Frustrated O(5) quantum rotors on the triangular lattice

Each site of the infinite triangular lattice has a unit vector n with 5 components, whose squared angular momentum L² has levels l(l + 3). A site has 6 neighbours.
H = ½ Σ L_i² + 20 Σ_⟨ij⟩ n_i·n_j.
Bound the ground-state energy per site, e.

Bounds are rounded outwards (lower ones down, upper ones up). Gaps come from the printed bounds.

Write the coupling as −60n·γn, where the matrix γ has −1/6 on bonds. Since (Σ n)² ≥ 0 on each triangle, −1 ≤ γ ≤ 1/2, and dropping L² gives e ≥ −30. Next give each bond the share |γ_ij| of its ends' kinetic energy. Its ground state is rotation invariant, and there it is |γ_ij| times the pendulum L² − 120 cos θ, with cos θ = −n_i·n_j, which is tridiagonal on the zonal harmonics C_l, since cos θ C_l = ((l + 3)C_(l+1) + l C_(l−1))/(2l + 3). Its off-diagonal entries are negative, so putting any positive numbers in place of the C_l bounds it by the least ratio of a row's value to its C_l. Successive ratios C_l/C_(l−1) = 0.76, 0.667, 0.585, 0.515, 0.455, 0.407, 0.383, 0.459, 1, 1, … give at least −91.62. The shares add up to ½ per site, so e ≥ −45.810.

Completing a square gives L_i² ≥ div F_i − F_i² for any tangent field F_i. For a matrix B = b(γ), let F_i be the part of (Bn)_i tangent to the sphere, and s = n_i·(Bn)_i. Then L_i² ≥ 4(B_ii − s) + s² − (Bn)_i², and s² − 4s ≥ −4. What is left of H is a quadratic form in unit vectors, which its extreme eigenvalue bounds, so
e ≥ 2 tr b − 2 − ½ max(b² + 120γ),
with the trace taken per site and the maximum over −1 ≤ γ ≤ 1/2. Closed walks give tr γ² = 6/6² = 1/6, tr γ³ = −12/6³ = −1/18, tr γ⁴ = 90/6⁴, tr γ⁵ = −360/6⁵ and tr γ⁶ = 2040/6⁶, while tr γ = 0.
b = 5.44 − 8.05γ has tr b = 5.44 and b² + 120γ = 29.5936 + 32.416γ + 64.8025γ² ≤ 62.003, so e ≥ −22.122.
b = 7.39 − 9.95γ − 5.98γ² has tr b ≈ 6.39333 and b² + 120γ = 54.6121 − 27.061γ + 10.6181γ² + 119.002γ³ + 35.7604γ⁴ ≤ 60.847, so e ≥ −19.637.
b = 7.74 − 8.46γ − 8.5γ² − 5.73γ³ has tr b ≈ 6.64167 and b² + 120γ = 59.9076 − 10.9608γ − 60.0084γ² + 55.1196γ³ + 169.2016γ⁴ + 97.41γ⁵ + 32.8329γ⁶ ≤ 60.448, so e ≥ −18.941.
The spherical model's b = √(60 − 120γ) has tr b ≥ 7.0400 by Gauss quadrature, so e ≥ −17.920.

From above, independent rotors with |ψ|² = exp(κ cos θ), about axes that sum to zero on each triangle, have ⟨cos θ⟩ = m(κ) = I_(5/2)(κ)/I_(3/2)(κ) and energy ½κm − 30m². At κ = 14, m = 0.86264 and e ≤ −16.285. If |ψ|² is the distribution of the directions of correlated Gaussian vectors, the bound is only −9.231.

The table collects the lower bounds, by the degree of b. Gaps to −16.285 are relative to the best trial state's zero-point energy, −16.285 + 30 = 13.715.
method | e ≥ | gap | seconds
single bonds | −45.810 | 215% | –
degree 1 | −22.122 | 43% | 0.006
degree 2 | −19.637 | 24% | 0.007
degree 3 | −18.941 | 19% | 0.01
degree 5 | −18.292 | 15% | 0.03
degree 8 | −18.040 | 13% | 0.1
square root | −17.920 | 12% | 0.07
So −17.920 ≤ e ≤ −16.285. Second-order perturbation theory gives −(3 × 400)/20 ≈ −60.000, below the proved floor.

With the coupling scaled, and the better lower bound's gap relative to the size of the upper bound:
factor | e ≥ (bonds) | e ≥ (square root) | e ≤ | state | gap
1/8 | −3.267 | −0.767 | −0.549 | Gaussian | 40%
1/4 | −8.51 | −2.46 | −1.72 | Gaussian | 43%
1/2 | −20.31 | −7.05 | −5.84 | product | 21%
2 | −99.39 | −42.09 | −39.85 | product | 5.6%
4 | −210.33 | −93.84 | −90.77 | product | 3.4%
16 | −899.70 | −425.68 | −419.78 | product | 1.4%